Completing the square for a Coulomb-plus-linear potential in three dimensions

(a) A particle in three dimensions has H = −∇² + V with V = r/4 − 2/r (ħ²/2m = 1). E₀ is its lowest energy. Bound E₀ from below by factorizing H, and from above by a trial state.
(b) As in (a), with V = r − 2/r.
(c) As in (a), with V = 2r − 2/r.

Bounds are rounded outwards (lower ones down, upper ones up). Gaps, and the percentages by which bounds miss, come from the rounded numbers as printed.

(a) The ground state has no node, so work among radial states. Here ∇²ψ = ψ″ + 2ψ′/r, with weight r².

For real W(r), integrating ‖ψ′ + Wψ‖² by parts gives H = A†A + U, with A = d/dr + W and U = V + div W − W², where div W = W′ + 2W/r (it is enough to treat ψ that vanish near r = 0). As A†A ≥ 0, E₀ ≥ inf U, and a number lies under U if the difference can be written with no negative term.

With W = a, U = r/4 − a² + (2a − 2)/r, and inf U is largest near a = 1.10. For W = 9/8,
  div W = 9/(4r) and W² = 81/64
  U = r/4 − 81/64 + 1/(4r)
  r(U + 49/64) = r²/4 − r/2 + 1/4 = (1/4)(r − 1)² ≥ 0
so E₀ ≥ −49/64 > −0.7657.

Upper bound. The mean energy of any trial state is at least E₀. The state ψ = e^(−ar) has ⟨rⁿ⁺¹⟩/⟨rⁿ⟩ = (n + 3)/(2a), and kinetic energy a². So ⟨H⟩ = a² + 3/(8a) − 2a, which has a minimum near a = 1.14, and a = 7/6 gives E₀ ≤ 49/36 + 9/28 − 7/3 = −41/63 < −0.6507.

A more flexible state does better. Take ψ = (1 + 2r/3)φ with φ = e^(−3r/2), so that ψ′/φ = −r − 5/6. Averaging over the normalized φ², ⟨rⁿ⁺¹⟩/⟨rⁿ⟩ = (n + 3)/3, so ⟨1/r⟩ = 3/2, ⟨r⟩ = 1, ⟨r²⟩ = 4/3 and ⟨r³⟩ = 20/9. Then
  norm = ⟨4r²/9 + 4r/3 + 1⟩ = 16/27 + 4/3 + 1 = 79/27
  kinetic = ⟨r² + 5r/3 + 25/36⟩ = 4/3 + 5/3 + 25/36 = 133/36
  potential = ⟨r³/9 + r²/3 − 23r/36 − 8/3 − 2/r⟩ = 20/81 + 4/9 − 23/36 − 8/3 − 3 = −1819/324
and E₀ ≤ (133/36 − 1819/324)/(79/27) = −311/474 < −0.6561.

So −0.7657 ≤ E₀ ≤ −0.6561, a gap of 8.4% of the kinetic energy (1.30). Numerically (uncertified) E₀ ≈ −0.65717. On the same scale the lower bound misses it by 8.3%, and the upper bounds −0.6507 and −0.6561 by 0.50% and 0.082%. In the numerical state, ⟨A†A⟩ makes up 5% of E₀ + 49/64 and ⟨U + 49/64⟩ the other 95%.

(b) With W = a, U = r − a² + (2a − 2)/r, and inf U is largest near a = 1.30. For W = 4/3,
  div W = 8/(3r) and W² = 16/9
  U = r − 16/9 + 2/(3r)
  r(U + 1/6) = r² − 29r/18 + 2/3 = (r − 29/36)² + 23/1296 ≥ 0
so E₀ ≥ −1/6 > −0.1667.

Upper bound. The state ψ = e^(−ar) has ⟨rⁿ⁺¹⟩/⟨rⁿ⟩ = (n + 3)/(2a), and kinetic energy a². So ⟨H⟩ = a² + 3/(2a) − 2a, which has a minimum near a = 1.39, and a = 4/3 gives E₀ ≤ 16/9 + 9/8 − 8/3 = 17/72 < 0.2362.

A more flexible state does better. Take ψ = (1 + 3r/2)φ with φ = e^(−2r), so that ψ′/φ = −3r − 1/2. Averaging over the normalized φ², ⟨rⁿ⁺¹⟩/⟨rⁿ⟩ = (n + 3)/4, so ⟨1/r⟩ = 2, ⟨r⟩ = 3/4, ⟨r²⟩ = 3/4 and ⟨r³⟩ = 15/16. Then
  norm = ⟨9r²/4 + 3r + 1⟩ = 27/16 + 9/4 + 1 = 79/16
  kinetic = ⟨9r² + 3r + 1/4⟩ = 27/4 + 9/4 + 1/4 = 37/4
  potential = ⟨9r³/4 + 3r² − 7r/2 − 6 − 2/r⟩ = 135/64 + 9/4 − 21/8 − 6 − 4 = −529/64
and E₀ ≤ (37/4 − 529/64)/(79/16) = 63/316 < 0.1994.

So −0.1667 ≤ E₀ ≤ 0.1994, a gap of 19% of the kinetic energy (1.88). Numerically (uncertified) E₀ ≈ 0.19484. On the same scale the lower bound misses it by 19%, and the upper bounds 0.2362 and 0.1994 by 2.2% and 0.24%. In the numerical state, ⟨A†A⟩ makes up 8% of E₀ + 1/6 and ⟨U + 1/6⟩ the other 92%.

(c) With W = a, U = 2r − a² + (2a − 2)/r, and inf U is largest near a = 1.47. For W = 3/2,
  div W = 3/r and W² = 9/4
  U = 2r − 9/4 + 1/r
  r(U − 11/20) = 2r² − 14r/5 + 1 = 2(r − 7/10)² + 1/50 ≥ 0
so E₀ ≥ 11/20 = 0.55.

Upper bound. The state ψ = e^(−ar) has ⟨rⁿ⁺¹⟩/⟨rⁿ⟩ = (n + 3)/(2a), and kinetic energy a². So ⟨H⟩ = a² + 3/a − 2a, which has a minimum near a = 1.59, and a = 3/2 gives E₀ ≤ 9/4 + 2 − 3 = 5/4 = 1.25.

A more flexible state does better. Take ψ = (1 + 3r/2)φ with φ = e^(−9r/4), so that ψ′/φ = −27r/8 − 3/4. Averaging over the normalized φ², ⟨rⁿ⁺¹⟩/⟨rⁿ⟩ = 2(n + 3)/9, so ⟨1/r⟩ = 9/4, ⟨r⟩ = 2/3, ⟨r²⟩ = 16/27 and ⟨r³⟩ = 160/243. Then
  norm = ⟨9r²/4 + 3r + 1⟩ = 4/3 + 2 + 1 = 13/3
  kinetic = ⟨729r²/64 + 81r/16 + 9/16⟩ = 27/4 + 27/8 + 9/16 = 171/16
  potential = ⟨9r³/2 + 6r² − 5r/2 − 6 − 2/r⟩ = 80/27 + 32/9 − 5/3 − 6 − 9/2 = −305/54
and E₀ ≤ (171/16 − 305/54)/(13/3) = 2177/1872 < 1.163.

So 0.550 ≤ E₀ ≤ 1.163, a gap of 25% of the kinetic energy (2.45). Numerically (uncertified) E₀ ≈ 1.1558. On the same scale the lower bound misses it by 25%, and the upper bounds 1.250 and 1.163 by 3.8% and 0.29%. In the numerical state, ⟨A†A⟩ makes up 10% of E₀ − 11/20 and ⟨U − 11/20⟩ the other 90%.